Three-index conditions on a few orbitals: SiCl₂⁻, (7e, 6o)

The model geometry is C2v, with these bond lengths in Å: each Si–Cl 2.23. Angle: Cl1–Si–Cl2 99°. H is the Coulomb Hamiltonian of 7 electrons in the 6 natural orbitals of a ²B₁ CASSCF/def2-SVP solution, with 21 inner orbitals (10 a₁, 2 a₂, 2 b₁, 7 b₂) kept full. This finite model is defined by its integrals in double precision, and its lower bounds say nothing about the continuum.

Orbitals (C2v labels; main atomic weights; outer means beyond the valence shells):
1 (b₁): π(Si–Cl); Cl 3p 93%
2 (b₂): σ(Si–Cl); Cl 3p 81%, Si 3p 17%
3 (a₁): on Si; Si 3s 75%, Si 3p 22%
4 (b₁): Si 3pπ
5 (b₂): on Si; Si 3p 72%, Cl 3p 12%, non-valence 12%
6 (a₁): partly outer

The determinant Φ with occupations |222100⟩ and unpaired spins up lies at −1207.6338 hartree. E is H's lowest doublet eigenvalue, in millihartree (mEh) from there, and −E will be called the correlation energy. On which orbitals must T1 and T2′ be imposed to mend the DQG lower bound?

Energy bounds are rounded outwards (lower ones down, upper ones up). The gaps and percentages that follow come from the printed numbers.

⟨H⟩ is linear in the one- and two-electron density matrices (the moments), so its minimum under conditions that every state obeys is a lower bound, here certified in interval arithmetic. The minimizing moments are called the optimum. With annihilators a, occupations n = a†a and their total N, ⟨B†B⟩ ≥ 0 for any linear combination B of monomials aa (D), a†a† (Q) or a†a (G). For aaa (T1) or a†aa (T2), the three-electron terms cancel in ⟨B†B + BB†⟩ ≥ 0. T2′ is ⟨B†B + CC†⟩ ≥ 0, where C is of type a†aa and B adds single annihilators to it. With S_z = S = 1/2, the sum rules are ⟨X(N↑ − 4)⟩ = ⟨X(N↓ − 3)⟩ = ⟨XS₊⟩ = 0 for X = 1 or a†a.

Full CI (54 ²B₁ functions) gives a state Ψ with the leading weights |222100⟩ 0.965, |221101⟩ 0.014, |220120⟩ 0.013, |220102⟩ 0.0054, |211111⟩ 0.00050, |202120⟩ 0.00049 and occupations 1.999, 1.998, 1.948, 1.001, 0.028, 0.027. Ψ proves E ≤ −25.0890 and is numerically exact, so a lower bound's gap to that is its own slack. DQG gives E ≥ −26.192 in 0.1 s, a gap of 1.103 mEh, or 4.4% of the correlation energy.

Restricted to k orbitals, T1 and T2′ are matrices with one row for each operator, or C(2k,3) + 2k C(2k,2) + 2k rows. The DQG optimum, with (uncertified) occupations 1.998, 1.996, 1.948, 1.000, 0.030, 0.028, violates them by over 10⁻⁵ on 3 of the 15 pairs, 19 of the 20 triples and 15 of the 15 quadruples of orbitals. An eigenvalue is the least value of a condition's mean square over B with coefficients of norm 1. Each line below adds the conditions on one of the most violated sets to DQG, or on all sets of a size at once, as separate matrices.
orbitals | rows | lowest eigenvalue | E ≥ | DQG gap closed
{2,5} | 32 | −0.00051 | −26.174 | 1.6%
{4,5} | 32 | −0.00012 | −26.191 | 0.1%
{3,4,6} | 116 | −0.0015 | −25.959 | 21%
{3,5,6} | 116 | −0.0014 | −25.953 | 22%
{3,4,5} | 116 | −0.00093 | −26.158 | 3.1%
{3,4,5,6} | 288 | −0.0028 | −25.744 | 41%
{1,3,4,6} | 288 | −0.0024 | −25.598 | 54%
{2,3,5,6} | 288 | −0.0021 | −25.477 | 65%
{2,3,4,6} | 288 | −0.0017 | −25.915 | 25%
all pairs | 480 | – | −26.170 | 2.0%
all triples | 2320 | – | −25.722 | 43%
all quadruples | 4320 | – | −25.2357 | 87%

Now grow the best of those quadruples, 2 [σ(Si–Cl)], 3, 5 [on Si] and 6 [partly outer], by adding each time the orbital that exposes the lowest eigenvalue. The DQG optimum violates T1 on the set. Take B₁ = a₆↑a₅↓a₅↑ and B₂ = a₆↑a₃↓a₃↑ (braces are anticommutators).
rounded mean of | Ψ | DQG
{B₁†, B₁} = n₅↑n₅↓n₆↑ + (1−n₅↑)(1−n₅↓)(1−n₆↑) = 1 − n₅↑ − n₅↓ − n₆↑ + n₅↑n₅↓ + n₅↑n₆↑ + n₅↓n₆↑ | 0.9676 | 0.9694
{B₂†, B₂} = n₃↑n₃↓n₆↑ + (1−n₃↑)(1−n₃↓)(1−n₆↑) | 0.0133 | 0.0127
{B₁†, B₂} = [n₆↑ + (1−n₆↑)]a†₅↑a†₅↓a₃↓a₃↑ = a†₅↑a†₅↓a₃↓a₃↑ | −0.1123 | −0.1153
In the last column the cross term's size exceeds the Cauchy–Schwarz limit √(0.9694×0.0127) = 0.1110. For B = B₁ + 8B₂, ⟨B†B + BB†⟩ = 0.9694 + 64×0.0127 − 16×0.1153 = −0.0626, against 0.0220 in Ψ.
The DQG optimum violates T2′ on the set. For B = a†₅↑a₅↓a₂↓, {B†, B} = n₂↓(1−n₅↑)n₅↓ + (1−n₂↓)n₅↑(1−n₅↓) = n₅↑ − n₂↓n₅↑ + n₂↓n₅↓ − n₅↑n₅↓ has the mean 0.0003 in Ψ, but −0.0005 in that optimum. With 288 rows on {2,3,5,6} (0.2 s), E ≥ −25.477: 65% of the DQG gap is closed.

Adding orbital 1 or 4 would expose an eigenvalue of −0.00072 or −0.00088, so 4 [Si 3pπ] is next. The previous optimum violates T1 on the enlarged set. Take B₁ = a₆↓a₆↑a₅↓, B₂ = a₆↓a₅↓a₃↑ and B₃ = a₅↓a₄↓a₄↑.
rounded mean of | Ψ | optimum
{B₁†, B₁} = n₅↓n₆↑n₆↓ + (1−n₅↓)(1−n₆↑)(1−n₆↓) = 1 − n₅↓ − n₆↑ − n₆↓ + n₅↓n₆↑ + n₅↓n₆↓ + n₆↑n₆↓ | 0.96542 | 0.96540
{B₂†, B₂} = n₃↑n₅↓n₆↓ + (1−n₃↑)(1−n₅↓)(1−n₆↓) | 0.00243 | 0.00241
{B₃†, B₃} = n₄↑n₄↓n₅↓ + (1−n₄↑)(1−n₄↓)(1−n₅↓) | 0.00040 | 0.00057
{B₁†, B₂} = −[n₅↓n₆↓ − (1−n₅↓)(1−n₆↓)]a†₆↑a₃↑ = (1 − n₅↓ − n₆↓)a†₆↑a₃↑ | −0.04794 | −0.04792
{B₁†, B₃} = [n₅↓ + (1−n₅↓)]a†₆↑a†₆↓a₄↓a₄↑ = a†₆↑a†₆↓a₄↓a₄↑ | −0.00007 | −0.00011
{B₂†, B₃} = −[n₅↓ + (1−n₅↓)]a†₃↑a†₆↓a₄↓a₄↑ = −a†₃↑a†₆↓a₄↓a₄↑ | −0.00005 | −0.00041
For B = B₁ + 17B₂ + 9B₃, the last column gives ⟨B†B + BB†⟩ = 0.96540 + 289×0.00241 + 81×0.00057 − 34×0.04792 − 18×0.00011 − 306×0.00041 = −0.04866, against 0.05357 in Ψ.
The previous optimum violates T2′ on the enlarged set. Take B₁ = a†₃↑a₅↓a₄↓ and B₂ = a†₅↑a₄↓a₃↓.
rounded mean of | Ψ | optimum
{B₁†, B₁} = (1−n₃↑)n₄↓n₅↓ + n₃↑(1−n₄↓)(1−n₅↓) = n₃↑ − n₃↑n₄↓ − n₃↑n₅↓ + n₄↓n₅↓ | 0.96787 | 0.96830
{B₂†, B₂} = n₃↓n₄↓(1−n₅↑) + (1−n₃↓)(1−n₄↓)n₅↑ | 0.01341 | 0.01302
{B₁†, B₂} = [n₄↓ + (1−n₄↓)]a†₅↑a†₅↓a₃↓a₃↑ = a†₅↑a†₅↓a₃↓a₃↑ | −0.11233 | −0.11310
In the last column the cross term's size exceeds the Cauchy–Schwarz limit √(0.96830×0.01302) = 0.11228. For B = B₁ + 8B₂, ⟨B†B + BB†⟩ = 0.96830 + 64×0.01302 − 16×0.11310 = −0.00802, against 0.02883 in Ψ. With 580 rows on {2,3,4,5,6} (0.3 s), E ≥ −25.2585: 85% of the DQG gap is closed.

Orbital 1 [π(Si–Cl)] comes last. The previous optimum violates T1 on the enlarged set. Take B₁ = a₃↓a₁↓a₁↑, B₂ = a₄↑a₃↓a₁↓ and B₃ = a₆↑a₄↓a₁↓.
rounded mean of | Ψ | optimum
{B₁†, B₁} = n₁↑n₁↓n₃↓ + (1−n₁↑)(1−n₁↓)(1−n₃↓) = 1 − n₁↑ − n₁↓ − n₃↓ + n₁↑n₁↓ + n₁↑n₃↓ + n₁↓n₃↓ | 0.96835 | 0.96843
{B₂†, B₂} = n₁↓n₃↓n₄↑ + (1−n₁↓)(1−n₃↓)(1−n₄↑) | 0.96824 | 0.96835
{B₃†, B₃} = n₁↓n₄↓n₆↑ + (1−n₁↓)(1−n₄↓)(1−n₆↑) | 0.00976 | 0.00956
{B₁†, B₂} = [n₁↓n₃↓ − (1−n₁↓)(1−n₃↓)]a†₁↑a₄↑ = −(1 − n₁↓ − n₃↓)a†₁↑a₄↑ | −0.00002 | 0.00005
{B₁†, B₃} = −[n₁↓ + (1−n₁↓)]a†₁↑a†₃↓a₆↑a₄↓ = −a†₁↑a†₃↓a₆↑a₄↓ | 0.01366 | 0.01552
{B₂†, B₃} = [n₁↓ + (1−n₁↓)]a†₃↓a†₄↑a₆↑a₄↓ = a†₃↓a†₄↑a₆↑a₄↓ | 0.09604 | 0.09623
For B = B₁ + 4B₂ − 39B₃, the last column gives ⟨B†B + BB†⟩ = 0.96843 + 16×0.96835 + 1521×0.00956 + 8×0.00005 − 78×0.01552 − 312×0.09623 = −0.23113, against 0.27503 in Ψ.
The previous optimum violates T2′ on the enlarged set. Take B₁ = a†₃↑a₆↓a₃↓ and B₂ = a†₃↑a₄↓a₁↓.
rounded mean of | Ψ | optimum
{B₁†, B₁} = (1−n₃↑)n₃↓n₆↓ + n₃↑(1−n₃↓)(1−n₆↓) = n₃↑ − n₃↑n₃↓ − n₃↑n₆↓ + n₃↓n₆↓ | 0.00990 | 0.00986
{B₂†, B₂} = n₁↓(1−n₃↑)n₄↓ + (1−n₁↓)n₃↑(1−n₄↓) | 0.00024 | 0.00013
{B₁†, B₂} = [(1−n₃↑) + n₃↑]a†₃↓a†₆↓a₄↓a₁↓ = a†₃↓a†₆↓a₄↓a₁↓ | 0.00149 | 0.00160
In the last column the cross term's size exceeds the Cauchy–Schwarz limit √(0.00986×0.00013) = 0.00113. For B = B₁ − 5B₂, ⟨B†B + BB†⟩ = 0.00986 + 25×0.00013 − 10×0.00160 = −0.00289, against 0.00100 in Ψ. With 1,024 rows on {1,2,3,4,5,6} (0.8 s), E ≥ −25.0921: 99.7% of the DQG gap is closed, and 0.0031 mEh (0.012% of the correlation energy) is left.

Leaving one orbital out loses part of the full gain, from DQG to T1 and T2′ on all orbitals:
orbital | occupation in Ψ | E ≥ | share of the full gain lost
1 [π(Si–Cl)] | 1.999 | −25.2585 | 15%
2 [σ(Si–Cl)] | 1.998 | −25.328 | 21%
3 [on Si] | 1.948 | −25.919 | 75%
4 [Si 3pπ] | 1.001 | −25.325 | 21%
5 [on Si] | 0.028 | −25.465 | 34%
6 [partly outer] | 0.027 | −25.749 | 60%

So 4 of the 6 orbitals, with 28% of the rows, bring 65% of what all 6 gain.